Testing the pair occupations of four fermion modes

Let pᵢ = ⟨nᵢ⟩ and pᵢⱼ = ⟨nᵢnⱼ⟩, in percent. Does any state, with any mixture of particle numbers, have these values?
  (a) p₁ = 60, p₂ = 65, p₃ = 15, p₄ = 60, p₁₂ = 35, p₁₃ = 5, p₁₄ = 20, p₂₃ = 5, p₂₄ = 35, p₃₄ = 15
  (b) p₁ = 40, p₂ = 60, p₃ = 70, p₄ = 75, p₁₂ = 25, p₁₃ = 15, p₁₄ = 30, p₂₃ = 30, p₂₄ = 35, p₃₄ = 55
  (c) p₁ = 66, p₂ = 48, p₃ = 52, p₄ = 60, p₁₂ = 34, p₁₃ = 32, p₁₄ = 32, p₂₃ = 26, p₂₄ = 14, p₃₄ = 34
  (d) p₁ = 36, p₂ = 58, p₃ = 74, p₄ = 36, p₁₂ = 22, p₁₃ = 22, p₁₄ = 26, p₂₃ = 58, p₂₄ = 22, p₃₄ = 22

(a) A two-body density matrix must obey the N-representability conditions D, G and Q. Their diagonal parts say that a pair's four outcomes have nonnegative probabilities, pᵢⱼ, pᵢ − pᵢⱼ, pⱼ − pᵢⱼ and 100 − pᵢ − pⱼ + pᵢⱼ:
modes | both | first only | second only | neither
1 2 | 35 | 25 | 30 | 10
1 3 | 5 | 55 | 10 | 30
1 4 | 20 | 40 | 40 | 0
2 3 | 5 | 60 | 10 | 25
2 4 | 35 | 30 | 25 | 10
3 4 | 15 | 0 | 45 | 40
For three modes, the unknown ⟨nᵢnⱼnₖ⟩ cancels between opposite outcomes. All three agree with probability 100 − pᵢ − pⱼ − pₖ + pᵢⱼ + pᵢₖ + pⱼₖ (the T1 condition), and i alone differs with pᵢ − pᵢⱼ − pᵢₖ + pⱼₖ (T2):
modes | agree | each alone differs
1 2 3 | 5 | 25, 30, 40
1 2 4 | 5 | 40, 15, 40
1 3 4 | 5 | 50, 15, 30
2 3 4 | 15 | 40, 30, 15

All pass, and a mixture of occupations has these values: 10% 0011, 30% 0101, 10% 1000, 15% 1001, 30% 1100, 5% 1111.

(b) For pairs:
modes | both | first only | second only | neither
1 2 | 25 | 15 | 35 | 25
1 3 | 15 | 25 | 55 | 5
1 4 | 30 | 10 | 45 | 15
2 3 | 30 | 30 | 40 | 0
2 4 | 35 | 25 | 40 | 0
3 4 | 55 | 15 | 20 | 10
For triples:
modes | agree | each alone differs
1 2 3 | 0 | 30, 20, 50
1 2 4 | 15 | 20, 30, 35
1 3 4 | 15 | 50, 30, 5
2 3 4 | 15 | 50, 20, 15

All pass, and a mixture of occupations has these values: 25% 0011, 5% 0101, 15% 0110, 15% 0111, 15% 1011, 10% 1100, 15% 1101.

(c) For pairs:
modes | both | first only | second only | neither
1 2 | 34 | 32 | 14 | 20
1 3 | 32 | 34 | 20 | 14
1 4 | 32 | 34 | 28 | 6
2 3 | 26 | 22 | 26 | 26
2 4 | 14 | 34 | 46 | 6
3 4 | 34 | 18 | 26 | 22
For triples:
modes | agree | each alone differs
1 2 3 | 26 | 26, 20, 28
1 2 4 | 6 | 14, 32, 48
1 3 4 | 20 | 36, 18, 26
2 3 4 | 14 | 42, 6, 38

All pass, and a mixture of occupations has these values: 14% 0001, 6% 0010, 14% 0111, 12% 1001, 20% 1011, 22% 1100, 12% 1110.

(d) For pairs:
modes | both | first only | second only | neither
1 2 | 22 | 14 | 36 | 28
1 3 | 22 | 14 | 52 | 12
1 4 | 26 | 10 | 10 | 54
2 3 | 58 | 0 | 16 | 26
2 4 | 22 | 36 | 14 | 28
3 4 | 22 | 52 | 14 | 12
For triples:
modes | agree | each alone differs
1 2 3 | 34 | 50, 0, 16
1 2 4 | 40 | 10, 40, 10
1 3 4 | 24 | 10, 56, 10
2 3 4 | 34 | 0, 16, 50

All pass, and a mixture of occupations has these values: 12% 0000, 16% 0010, 26% 0110, 10% 0111, 14% 1001, 10% 1110, 12% 1111.